Slowest relaxation of a stirred mixture of 3 species

N particles react by
A + B ⇌ A + C, k = 3 forward, 1 back
A + B ⇌ 2B, k = 1 forward, 1 back
A + B ⇌ B + C, k = 3 forward, 1 back
A + B ⇌ 2C, k = 9 forward, 1 back
B + C ⇌ 2C, k = 3 forward, 1 back
at rates k·nn′/N, or k·n(n − 1)/N for like reactants. Bound the master equation's least nonzero decay rate Δ, over all compositions, as N → ∞.

All bounds are rounded outwards (lower ones down, upper ones up). The percentage width comes from the printed bounds.

Write dp/dt = −Hp/N. Detailed balance holds at A:B:C = 1:1:3, so H is similar to a sum of positive terms hᵢⱼ, one for each pair of particles. Two particles: H = [[16,−1,−2,−1,−2], [−3,1,0,0,0], [−1,0,2,0,0], [−3,0,0,4,−2], [−9,0,0,−3,4]] on AB,AC,BB,BC,CC; and H = 0 on any other pair. So a pair term has norm at most 17.694.

Upper bounds. The fractions obey a′ = −13ab + b² + bc + c², b′ = −11ab + ac − b² − 3bc + 2c², c′ = 24ab − ac + 2bc − 3c². Near an equilibrium, linear observables are eigenfunctions up to an error of order 1/√N, so each nonzero eigenvalue x of the linearized dynamics is at least Δ. Among the species present, its matrix is minus the Jacobian. For absent species it is instead minus the rate matrix of one such particle in that background, which counts as lost when a reaction leaves two of them. For example, by composition A:B:C,
1:0:0 has [[0,0,0], [0,16,−1], [0,−3,1]], x(x² − 17x + 13) = 0, so Δ ≤ (17 − √237)/2 ≤ 0.8026.
1:1:3 has [[13,8,−7], [8,22,−10], [−21,−30,17]]/5, x(5x² − 52x + 74) = 0, so Δ ≤ (26 − 3√34)/5 ≤ 1.702.

Lower bounds. H² sums products of pair terms that coincide (≥ 0), share one particle (T) or are disjoint (R ≥ 0). If T + tR ≥ κH for n particles and some fixed t, averaging over the n-subsets of N particles gives T + tR(n − 3)/(N − 3) ≥ κH(N − 2)/(n − 2). For large N the left side is at most H², so Δ ≥ κ/(n − 2). For n = 3, κ is the least generalized eigenvalue away from the zero mode. On the class of connected states on which H acts:
AAB,AAC,ABB,ABC,ACC,BBB,BBC,BCC,CCC: H = [[32,−2,−2,−1,−2,0,0,0,0], [−6,2,0,0,0,0,0,0,0], [−2,0,34,−1,0,−6,−2,−2,0], [−6,0,−6,21,−4,0,−2,−2,−6], [−18,0,0,−6,6,0,0,0,0], [0,0,−2,0,0,6,0,0,0], [0,0,−6,−1,0,0,10,−2,0], [0,0,−18,−3,0,0,−6,12,−6], [0,0,0,−9,0,0,0,−6,12]], T = [[518,−34,−90,−25,−34,12,6,6,6], [−102,8,6,3,6,0,0,0,0], [−90,2,656,−29,6,−132,−46,−48,18], [−150,6,−174,228,−52,18,−8,8,−72], [−306,18,54,−78,48,0,6,6,18], [4,0,−44,1,0,30,2,2,0], [18,0,−138,−4,2,18,70,−22,12], [54,0,−432,12,6,54,−66,144,−96], [54,0,162,−108,18,0,36,−96,114]], κ = −1.000
That proves nothing.

Lower bounds on Δ as n grows. Knabe's version uses only the n-particle gap ε and the pair term's norm, and the other columns are κ/(n − 2):
n | largest matrix | gap ε of H ≥ | Knabe (ε − 17.694)/(n − 2) | t = 0 | t = 1 | t = 100 | seconds
3 | 9 | 1.631 | none | fails (≈ −1.0) | fails (≈ −1.0) | fails (≈ −1.0) | 0.01
4 | 14 | 2.205 | none | fails (≈ −0.38) | fails (≈ −0.18) | 0.661 | 0.02
5 | 20 | 2.869 | none | fails (≈ −0.12) | 0.144 | 0.769 | 0.02
7 | 35 | 4.402 | none | 0.105 | 0.483 | 0.7989 | 0.03
10 | 65 | 6.85 | none | 0.232 | 0.698 | 0.8011 | 0.04
15 | 135 | 10.89 | none | 0.313 | 0.748 | 0.80178 | 0.1
25 | 350 | 18.92 | 0.0533 | 0.369 | 0.772 | 0.80214 | 0.8

So 0.80214 ≤ Δ ≤ 0.8026, a width of 0.057% of the upper bound. A worst state (uncertified) at n = 25, t = 100 has mean composition 96:<1:4%, against 100:0:0% for the best equilibrium above.